Bosons with pair hopping on the lattice of corner-sharing octahedra at filling 1

Each site of the infinite lattice of corner-sharing octahedra (the anion sites of a cubic perovskite) holds any number of bosons, n = b†b. A site has 8 neighbours.
H = −Σ_⟨ij⟩ K_ij + Σ u_i, with K_ij = b_i†b_j + (2/3)b_i†²b_j² + h.c. and u = 15n(n − 1).
Bound e, the lowest energy per site at mean density ⟨n⟩ = 1.

Bounds and percentage ranges are rounded outwards (lower ends down, upper ends up). Gaps and other percentages come from the printed numbers.

Anderson's bound writes H as a sum of overlapping cluster Hamiltonians h, each at least its lowest level. Single bonds need no chemical potential here. Each h conserves N = Σ n, so small N can be diagonalized (levels at or near the minimum are rounded down, to certified floors). For the tail of large N, h is bounded by a sum of one-site floors, since K_ij ≤ κ_i + κ_j with κ = (1/3)n + (2/3)n².
A bond has h = −K₁₂ + (1/8)(u₁ + u₂). On |1, 1⟩, |2, 0⟩ (symmetrized) it is [0, −2; −2, 29/12]. For N = 0…2 the lowest levels are 0, −1, −1.1284. For whole n the floor is (29/24)n² − (53/24)n ≥ n − 2 on each end, so h ≥ N − 4, which is at least −1 from N = 3 on. So e ≥ 4 × (−1.1284) ≥ −4.514.

For the star of bonds around a site, let h be 0.56u − 4.44n at the centre, plus the mean of 0.44u − 2.1n − 4K over its 8 neighbours. For N = 0…12 the lowest levels are 0, −4.874, −5.802, −6.591, −7.263, −7.822, −8.268, −8.59, −8.769, −8.7741, −8.568, −8.171, −7.603, and none is below −6.875 from there to N = 20. For whole n the floor is (86/15)n² − (1063/75)n ≥ n − 9.44 on the centre and (59/120)n² − (301/240)n ≥ n − 61/24 on each of 8 tips, so h ≥ N − 2233/75, which is at least −8.7734 from N = 21 on. The stars add up to H with u replaced by u − 6.54n, so e ≥ 6.54 − 8.7741 ≥ −2.235.

Trial states bound e from above. The best Gutzwiller product of one-site states that was found has probabilities P(0), P(1), … ≈ 0.174, 0.671, 0.138, 0.016, 0.001, <0.001, … with |⟨b⟩| = 0.86. From its unrounded amplitudes, on-site energy 5.8193 and hopping −7.4111 give e ≤ −1.591. Products of clusters of 2 sites, holding 1/8 of the bonds, give −1.609. Those of 3 sites, holding 1/4 of the bonds, give −1.631. Those of 4 sites, holding 5/16 of the bonds, give −1.642.

In the table, a cluster's bonds first have equal weights within a class, each with its share of its ends. Then each u, n and bond gets its own weight. The chemical potential is optimized for every entry. Sectors up to the listed N are certified one by one, on symmetric states, which hold the lowest level by Perron–Frobenius. A star's rim is the bonds among its tips. Gaps from the reweighted bounds to −1.642 are relative to T = 7.36, the size of the hopping energy in the cluster product.
clusters | sites | N ≤ | states in the largest sector | e ≥ (equal) | e ≥ (reweighted) | gap | seconds
bonds | 2 | 24 | 13 | −4.514 | −4.514 | 39% | 0.08
triangles | 3 | 6 | 7 | −3.539 | −3.539 | 26% | 0.03
two triangles on one bond | 4 | 8 | 55 | −3.085 | −3.051 | 19% | 0.1
stars | 9 | 25 | 6035 | −2.255 | −2.234 | 8.0% | 6
stars with their rims | 9 | 19 | 34985 | −2.386 | −2.234 | 8.0% | 30

Once averaged over the lattice's symmetries, a state has the same ⟨n⟩, ⟨u⟩ and ⟨K⟩ throughout each class, and reweighting exploits that. The optimum of the equally weighted stars with their rims has these uncertified averages:
part | averages | its best share of the class's u or K
α: 1 site of degree 8 | ⟨n⟩ = 1.00, ⟨u⟩ = 5.09 | 0.54
β: 8 sites of degree 3 | ⟨n⟩ = 1.00, ⟨u⟩ = 4.68 | 0.46
8 bonds α–β | ⟨K⟩ = 1.74 | 0.98
8 bonds β–β | ⟨K⟩ = 1.84 | 0.02
After reweighting, ⟨u⟩ = 5.14 on sites and ⟨K⟩ = 1.84 on bonds. Leaving the weights of n, of u or of the bonds unoptimized gives −2.313, −2.376 or −2.382. With all weights free, also making equivalent sites agree on every P(n) up to n = 4 adds nothing visible. At the reweighted optimum (−2.234) the 9-site cluster has N = 9, and P(n) ≈ 0.158, 0.698, 0.131, 0.012, 0.001, <0.001, … on a site of degree 8, against 0.171, 0.675, 0.137, 0.016, 0.001, <0.001, … in the cluster product. Thus −2.234 ≤ e ≤ −1.642, and the Gutzwiller bound is too high by 0.69% to 8.8% of T.

With the hopping scaled by s, using reweighted two triangles on one bond:
s | e ≥ | Gutzwiller e ≤ | its largest |⟨b⟩|
1/4 | −0.107 | 0.000 | 0
1/2 | −0.527 | 0.000 | 0
3/4 | −1.467 | −0.188 | 0.61
5/4 | −5.158 | −3.731 | 0.94
As e is concave in s, the true hopping energy at s = 1 is at least (−5.158 + 1.642)/0.25 = −14.064 and at most (−1.642 + 0.527)/0.5 = −2.23.